Gap between bands 1 and 2 in the continuum model of graphene twisted by 0.9°, with a sublattice mass

Write wave vectors in the basis of two unit moiré reciprocal vectors, the second 60° anticlockwise of the first, so that G has integer entries and K = (1/3, 1/3). In one valley and in meV, layer 1 has 270 σ·p + 10 σz with p = k + G + K, and layer 2 has 270 σ·p − 10 σz with p = k + G − K. Tunnelling from 2 to 1 is T = Σ (120 σ·n) exp(iq·r), over q = (−1/3, −1/3), (2/3, −1/3), (−1/3, 2/3), where n is q's direction turned anticlockwise by 90°. Number the bands in order as …, −1, 1, …, continuing from the bare cones. Bound Δ = min E₂(k) − max E₁(k).

Bounds, including those on ‖W‖ and |k| below, are rounded outwards (lower ones down, upper ones up). Percentages and bounds on Δ come from the printed numbers.

T has two off-diagonal entries, each 120 times a sum of three phases. So W, which is all of H but the kinetic term, has ‖W‖ ≤ 3×120 + 10 = 370.

H has no lowest level, so a truncated matrix A gives no bound by itself. In the window |E| < 130, and for |k| ≤ 0.578, an omitted wave keeps a margin d = 270(|G ± K| − 0.578) − 370 − 130. If every d is positive, the omitted block of H − E has an inverse between ±1/d, even while W is being switched on. So by the Schur complement, with N states kept, bands 1 and 2 lie between levels N/2 + 1 and N/2 + 2 of A − R and the same levels of A + R, where R = Σ W|p⟩⟨p|W/d over the omitted states. A bound counts only if it falls inside the window. Where a coarse search puts the edges:

states | least d | E₁ at Γ, in A | certified | E₂ at Γ, in A | certified
24 | 270(√(7/3) − 0.578) − 500 ≈ −244 | 32.44 | no bound | 73.40 | no bound
48 | 270(√(13/3) − 0.578) − 500 ≈ −94 | 32.68 | no bound | 72.27 | no bound
108 | 270(√(25/3) − 0.578) − 500 ≈ 123 | 32.207 | [32.200, 32.216] | 72.607 | [72.599, 72.613]

In A, E₁ is too high with 24 or 48 states, and E₂ is too low with 48 states and too high with 24 states. Threefold rotations leave 1/3 of the zone, a polygon with corners Γ = (0, 0), M′ = (1/2, −1/2), M = (0, 1/2), K′ = (2/3, −1/3) and K = (1/3, 1/3).

k | bare cones | E₁ | E₂
Γ | 156, 156 | [32.2, 32.3] | [72.5, 72.7]
M′ | 78, 78 | [12.3, 12.5] | [104.1, 104.4]
K | 0, 156 | [0.9, 1.2] | [110.1, 110.5]
K′ | 0, 156 | [0.9, 1.2] | [110.1, 110.5]

A is affine in k. On a triangle, the top Ritz value of A + R in the centre's states up to band 1 is convex, and so greatest at a corner. Six triangles give E₁ ≤ 49.0:

corners | top Ritz value there
Γ, M, (1/6, 1/6) | 49.0, 22.8, 20.7
Γ, (1/3, −1/6), K | 49.0, 30.5, 27.3
Γ, M′, (1/3, −1/6) | 49.0, 22.8, 20.7
(1/6, 1/6), M, K | 22.2, 19.3, 6.3
(1/3, −1/6), M′, K′ | 22.2, 19.3, 6.3
(1/3, −1/6), K′, K | 24.2, 15.7, 31.6

For E₂, add to A − R a large multiple of the projector on the centre's states up to band 1. By its rank, the least eigenvalue is still at most the level that bounds E₂. That is concave, and so least at a corner. Six triangles give E₂ ≥ 55.9:

corners | least eigenvalue there
Γ, M, (1/6, 1/6) | 55.9, 96.5, 85.2
Γ, (1/3, −1/6), K | 55.9, 75.3, 92.0
Γ, M′, (1/3, −1/6) | 55.9, 96.5, 85.2
(1/6, 1/6), M, K | 83.0, 99.7, 107.2
(1/3, −1/6), M′, K′ | 83.0, 99.7, 107.2
(1/3, −1/6), K′, K | 79.7, 101.3, 88.6

Conversely, E₁ ≥ 32.200 at Γ and E₂ ≤ 72.613 there too, so Δ ≤ 40.413. The slack is the distance to that, as a share of its size. Now bisect the worst cell repeatedly, each half keeping its parent's bound if that is better.

triangles | max E₁ ≤ | min E₂ ≥ | Δ ≥ | slack | time
6 + 6 | 49.0 | 55.9 | 6.9 | 83% | 0.2 s
24 + 24 | 33.3 | 71.5 | 38.2 | 5.5% | 1.1 s
100 + 100 | 32.216 | 72.599 | 40.383 | 0.074% | 4.8 s

So 40.383 ≤ Δ ≤ 40.413 meV. Discarding the cells whose bounds rule them out puts the maximum within 0.019 of Γ and the minimum within 0.063 of Γ, up to symmetry.